The one-dimensional exponential model of Li–H

Four electrons on a continuous line repel by w(r) = exp(−r/3), in atomic units. Fixed nuclei of charges 3 and 1 at x = −3 and 3 attract each with v(x) = −3 exp(−|x + 3|/3) − exp(−|x − 3|/3). E is the lowest singlet, and E′ the lowest triplet. Nuclear repulsion is not included.

Bounds, including those on v, orbital energies and Onsager's cost, are rounded outwards (lower ones down, upper ones up). Gaps and the percentage recovered come from the printed numbers.

Cutting the line at ±18 with Neumann conditions can only lower E, and v ≥ −0.022 outside. With one, two, three or four electrons out there, their repulsion dropped and the rest bounded as below, the energy is at least −4.876 − 0.022 = −4.898, −4.070 − 2 × 0.022 = −4.114, −2.410 − 3 × 0.022 = −2.476 or −4 × 0.022 = −0.088. So a lower bound for |x| < 18 holds on the whole line, up to −4.898.

At the nuclei, v(−3) = −3 − exp(−2) = −3.135 and v(3) = −3 exp(−2) − 1 = −1.406. Inside the cuts, orbitals 1 to 6 have energies of at least −2.410, −1.616, −1.251, −1.067, −0.808, −0.576. Dropping w gives E ≥ −2 × 2.410 − 2 × 1.616 = −8.052.

Onsager: w is positive definite, so the four electrons with countercharges 2.2 and 0.8 at −3 and 3 have energy ≥ 0, self-terms included. In place of their repulsion, v becomes −0.8 exp(−|x + 3|/3) − 0.2 exp(−|x − 3|/3), at a cost of ½(4 + 2.2² + 0.8²)w(0) + 1.76w(6) ≤ 4.979. The new levels inside the cuts give E ≥ −2 × 0.545 − 2 × 0.277 − 4.979 = −6.623, recovering 51% of w's effect (about 2.82).

A preliminary trial state gives E ≤ −5.22. Bazley's inequality w ≥ P[P(w + c)⁻¹P]⁻¹P − c holds for any projection P and shift c > 0. If P keeps the orbital products with energy under the cutoff −5.22 + 6c, all others stay at or above −5.22, and a finite matrix gives the bound. Projected singly, the pairs in the orbitals (1,1,2,2), even or odd under exchange, would trade means for harmonic means:
pair | number | ⟨w⟩ | 1/⟨1/(w + 0.02)⟩ − 0.02
(1,1) even | 1 | 0.767 | 0.729
(1,2) odd | 3 | 0.607 − 0.075 ≈ 0.532 | 0.485
(1,2) even | 1 | 0.607 + 0.075 ≈ 0.682 | 0.613
(2,2) even | 1 | 0.577 | 0.462
First order is about −8.052 + 0.767 + 3 × 0.532 + 0.682 + 0.577 ≈ −4.430. The cutoff −5.1 keeps 171 singlets and gives −5.243. The best trial state's main configurations in the first eight orbitals have these uncertified weights.
orbitals | energy | in that matrix's lowest state | in the best trial state
(1,1,2,4) | −2 × 2.410 − 1.616 − 1.067 = −7.503 | 0.4445 | 0.4426
(1,1,2,3) | −2 × 2.410 − 1.616 − 1.251 = −7.687 | 0.2347 | 0.2348
(1,1,2,5) | −2 × 2.410 − 1.616 − 0.808 = −7.244 | 0.0823 | 0.0804
(1,1,4,4) | −2 × 2.410 − 2 × 1.067 = −6.954 | 0.0463 | 0.0461
(1,1,2,6) | −2 × 2.410 − 1.616 − 0.576 = −7.012 | 0.0378 | 0.0369
(1,1,2,2) | −2 × 2.410 − 2 × 1.616 = −8.052 | 0.0306 | 0.0308
(1,1,3,4) | −2 × 2.410 − 1.251 − 1.067 = −7.138 | 0.0219 | 0.0230
all others | – | 0.1019 | 0.1054

Rayleigh–Ritz with walls at ±18 gives upper bounds, and gaps are relative to w's effect, 2.82.
c | cutoff | Neumann states | lower | upper | gap | time
0.02 | −5.1 | 171 | −5.243 | −5.230 | 0.46% | 0.22 s
0.15 | −4.32 | 457 | −5.2372 | −5.2318 | 0.19% | 0.48 s
0.3 | −3.42 | 1245 | −5.2350 | −5.2323 | 0.096% | 2.0 s
So −5.2350 ≤ E ≤ −5.2323. The trial state has ⟨Σw⟩ ≈ 2.15 and largest natural occupations 1.985, 1.462, 0.525, 0.020, with 2.85 and 1.15 electrons nearest to x = −3 and 3.

The same method encloses the other state.
state | bound without w (inside the cuts) | main orbitals and weight | lower | upper | minus E
lowest triplet | −7.687 | (1,1,2,4), 37% | −5.2218 | −5.2190 | [0.0105, 0.0160]

Moving the two nuclei gives:
distance | nuclear repulsion | that plus E | E′ − E (≥ 0 by Lieb–Mattis)
5 | 3w(5) = 0.5666 | [−4.8460, −4.8420] | [0.0336, 0.0427]
5.5 | 3w(5.5) = 0.4796 | [−4.8368, −4.8328] | [0.0182, 0.0276]
6 | 3w(6) = 0.40601 | [−4.8290, −4.8262] | [0.0105, 0.0160]
6.5 | 3w(6.5) = 0.3437 | [−4.8260, −4.8216] | [0.0016, 0.0118]
7.5 | 3w(7.5) = 0.2463 | [−4.8234, −4.8173] | [0, 0.0079]